Weighted clusters for the spin-3/2 bilinear-biquadratic model on the rhombus-decorated simple cubic lattice, b = 0.1

Spins 3/2 sit on the infinite simple cubic lattice with every bond replaced by two paths of two bonds. Its 3D cell has seven sites (A, B1 to B6), and B1(0,1,0) is B1 shifted by (0,1,0) cells. Each cell's twelve bonds are equivalent, with J = 1: A–B1, A–B1(0,1,0), A–B2, A–B2(0,0,−1), A–B3, A–B3(−1,0,0), A–B4, A–B4(0,−1,0), A–B5, A–B5(0,0,1), A–B6, A–B6(1,0,0).
H = Σ J [Sᵢ·Sⱼ + b (Sᵢ·Sⱼ)²] counts each bond once, with b = 0.1 and ħ = 1. Bound the ground-state energy per site, e.

Bounds are rounded outwards (lower ones down, upper ones up). Gaps and percentages come from the printed numbers.

Let c be the mean of ⟨S·S⟩ over the bonds and q that of ⟨(S·S)²⟩ over the bonds. Then e = (12/7)c + (6/35)q. One bond has S·S = −15/4, −11/4, −3/4, 9/4 at total spin 0, 1, 2, 3, with levels −2.34375, −1.99375, −0.69375, 2.75625. Term by term, e ≥ −(12/7) × 2.34375 > −4.0179.

Any state bounds e from above. These repeat a unit along the given cell vectors, perhaps with commuting or disjoint gates on top, so that interval arithmetic can evaluate them on the infinite lattice.
optimized unit | repeated by | e ≤
seven unentangled spins | (1,0,0) (0,1,0) (0,0,1) | −2.6035
one 8-site and one 6-site cluster | (1,0,0) (0,1,0) (0,0,2) | −2.6763
two 8-site and two 6-site clusters joined by four 2-site gates | (1,0,0) (0,1,0) (0,0,4) | −2.6891

For Anderson's cluster bound, spread one cell's total couplings, 12 for c and 1.2 for q, over the matching terms in a cluster, to make an operator W. Averaged over its symmetry copies, ⟨W⟩ = 7e in the ground state, so e ≥ λ/7 for its lowest eigenvalue λ. The weights can be tuned, and other terms added with weights that cancel over equivalent places, since neither changes that average. These are five of 25 clusters tried with tuned weights, each the best trade-off of bound and simplicity in its size range, except II, picked as a weaker contrast:
I, A with three of its twelve neighbours: A, B1, B1(0,1,0), B4(0,−1,0)
II, a square: A, B1, A(0,−1,0), B4(0,−1,0)
III, a bond with three of its twelve neighbours: A, B1, B4(0,−1,0), B1(0,1,0), B4
IV, A with five of its twelve neighbours: A, B1, B2, B3, B2(0,0,−1), B3(−1,0,0)
V, A with seven of its twelve neighbours: A, B1, B1(0,1,0), B4(0,−1,0), B5, B6, B5(0,0,1), B6(1,0,0)

The table has certified lower bounds on e, with the number of free weights in brackets. The gap is from a row's best bound to the best trial state's energy, relative to 3.4927, that state's depth below the infinite-temperature energy 45/56.
cluster | sites | bonds | equal weights | tuned weights | added pair terms | added four-site terms | gap | seconds
I | 4 | 3 | −3.2193 | −3.2193 (4) | none free | none free | 15% | 0.1
II | 4 | 4 | −3.4794 | none free | none free | none free | 23% | <0.1
III | 5 | 4 | −3.0756 | none free | none free | none free | 11% | <0.1
IV | 6 | 5 | −2.9857 | −2.9857 (2) | −2.9857 (4) | −2.9857 (7) | 8.5% | 0.2
V | 8 | 7 | −2.8800 | −2.8800 (6) | −2.8800 (12) | not run | 5.5% | 2

Number the sites of V from 1 to 8. Equal weights put 12/7 for c on 1–2, 1–3, 1–4, 1–5, 1–6, 1–7, 1–8; 6/35 for q on 1–2, 1–3, 1–4, 1–5, 1–6, 1–7, 1–8. For total Sᶻ = 7, 8, 9, 10, 11, W's lowest levels are −20.1595, −20.1595, −20.1595, −7.9871, 9.4179, and no other sector goes below the least of them. Interval Cholesky factorization proves W ≥ −20.1596, so e ≥ −2.8800.

So −2.8800 ≤ e ≤ −2.6891, which is 0.0856 to 0.2765 below the unentangled state's −2.6035.
uncertified mean | optimum of cluster V | best trial state | difference × coefficient in e
c | −2.4585 | −2.3149 | 0.2462
q | 7.7859 | 7.4621 | −0.0555
The last column adds up to 0.1907, which differs from cluster V's gap of 0.1909 owing to rounding.

Retuning cluster IV, without added terms, at other values of b gives these bounds, beside its uncertified means:
b | e ≥ | c | q
−0.5 | −11.4782 | −2.51 | 8.37
−0.3 | −8.6161 | −2.53 | 8.32
−0.1 | −5.7761 | −2.55 | 8.23
0.3 | −0.4817 | −1.51 | 4.08
0.5 | 0.7766 | −1.25 | 3.41
0.9 | 2.9883 | −0.80 | 2.83
Used as a trial state at another b, the original ground state has energy e + ((12/7)q)(b − 0.1), which can't be below that row's bound. Since e ≤ −2.6891, b = 0.3 gives q ≥ (−0.4817 + 2.6891)/(12/35) ≥ 6.438 and b = −0.5 gives q ≤ (−11.4782 + 2.6891)/(−36/35) ≤ 8.545.